Three different atoms in a one-dimensional trap

Atoms A, B and C of masses 3, 2 and 1 move on a continuous line, each in a harmonic trap with ħ = ω = 1. Pairs repel by gδ(x − x′), with g(AB) = 5, g(AC) = 5 and g(BC) = 10. E is the second level of even parity of the internal motion, without the centre of mass's ½.

Bounds are rounded outwards (lower ones down, upper ones up). Gaps come from the printed numbers.

In mass-scaled coordinates this is a plane oscillator, where a pair of reduced mass μ makes a δ line of strength γ = g√μ: 5√(6/5) = 5.4772 for AB, 5√(3/4) = 4.3301 for AC and 10√(2/3) = 8.1650 for BC. Each ordering fills a wedge of angle φ, with cos²φ = (6/5) × (3/4)/3² = 1/10 (71.57°) for BAC, cos²φ = (6/5) × (2/3)/2² = 1/5 (63.43°) for ABC and cos²φ = (3/4) × (2/3)/1² = 1/2 (45.00°) for ACB. Free levels are 1, 3, 3, 3, 5, 5, 5, 5, …, and hard cores on all three pairs give 1 + 180°/63.43° in ABC, so 3 ≤ E ≤ 3.838.

In the free states with (2, 0), (1, 1) and (0, 2) quanta along and across AB, √π V = 5.4772 × [[1, 0, 0], [0, 0, 0], [0, 0, 1/2]] + 4.3301 × [[83/200, −0.1485, 27/200], [−0.1485, 27/100, 0.3606], [27/200, 0.3606, 163/200]] + 8.1650 × [[9/25, 0.1131, 6/25], [0.1131, 12/25, −0.3960], [6/25, −0.3960, 33/50]] ≈ [[10.214, 0.280, 2.544], [0.280, 5.088, −1.672], [2.544, −1.672, 11.657]], with eigenvalues 4.534, 8.683 and 13.742, so first order estimates 3 + 4.534/√π = 5.558, beyond even the hard-core value.

Weinstein weakens each line by letting it act on only n Hermite modes. With G their free resolvent, each negative eigenvalue of 1/γ + G(ε) is a level lifted above ε. Take ε = 3.27 and the mode exp(−x²/2), which leaves 2.77 for the motion across. On one line G = Γ(−1.135)/2Γ(−0.635) = −0.9338. Between lines √π G = Σⱼ C(2j, j) 4⁻ʲ cos²ʲφ/(2j + 1 − ε):
AB and AC: −1/2.27 − (1/20)/0.27 + (3/800)/1.73 + (1/3200)/3.73 + 2.73×10⁻⁵/5.73 + …, so the whole series gives G = −0.3517
AB and BC: −1/2.27 − (1/10)/0.27 + (3/200)/1.73 + (1/400)/3.73 + (7/16000)/5.73 + …, so G = −0.4522
AC and BC: −1/2.27 − (1/4)/0.27 + (3/32)/1.73 + (5/128)/3.73 + (35/2048)/5.73 + …, so G = −0.7319.
On AB, AC and BC, 1/γ + G = [[0.1826 − 0.9338, −0.3517, −0.4522], [−0.3517, 0.2309 − 0.9338, −0.7319], [−0.4522, −0.7319, 0.1225 − 0.9338]], with eigenvalues −1.80, −0.446 and −0.018. Of four free levels under 3.27, one can stay, so E ≥ 3.27. At 3.32, [[−0.578, −0.330, −0.414], [−0.330, −0.529, −0.644], [−0.414, −0.644, −0.638]] lifts two of four, too few.

Rayleigh–Ritz with polynomials in each wedge's polar coordinates gives upper bounds. Gaps are relative to the shift from 3, about 0.634.
n | trial functions | lower | upper | gap | time
1 | hard cores | 3.27 | 3.84 | 90% | 80 ms
2 | 19 | 3.630 | 3.681 | 8.0% | 0.11 s
4 | 61 | 3.63371 | 3.63397 | 0.041% | 0.15 s
8 | 127 | 3.633894 | 3.633935 | 0.0065% | 0.21 s
16 | 271 | 3.6339247 | 3.6339346 | 0.0016% | 0.41 s
32 | 433 | 3.6339316 | 3.6339346 | 0.00047% | 1.0 s
So 3.6339316 ≤ E ≤ 3.6339346. Eight modes give 3.539 without AB (whose trial ⟨V⟩ is 0.053), 3.593 without AC (whose trial ⟨V⟩ is 0.011) and 3.281 without BC (whose trial ⟨V⟩ is 0.086).

The same methods enclose the other low levels of this symmetry.
level | free | bounds (lower at n = 8) | all cores hard
lowest | 1 | [3.16449, 3.16525] | 1 + 180°/71.57° ≈ 3.515 in BAC
third | 3 | [4.535894, 4.535936] | 1 + 180°/45.00° ≈ 5.000 in ACB
fourth | 3 | [5.0867, 5.0898] | 3 + 180°/71.57° ≈ 5.515 in BAC
fifth | 5 | [5.59709, 5.59721] | 3 + 180°/63.43° ≈ 5.838 in ABC
sixth | 5 | [5.698829, 5.698852] | 1 + 360°/71.57° ≈ 6.030 in BAC

Scaling all couplings:
g(AB), g(AC), g(BC) | lower at n = 16 | upper
0.5, 0.5, 1 | 3.2017843 | 3.2017854
2.5, 2.5, 5 | 3.5146293 | 3.5146380
10, 10, 20 | 3.7203525 | 3.7203595
50, 50, 100 | 3.8112805 | 3.8112824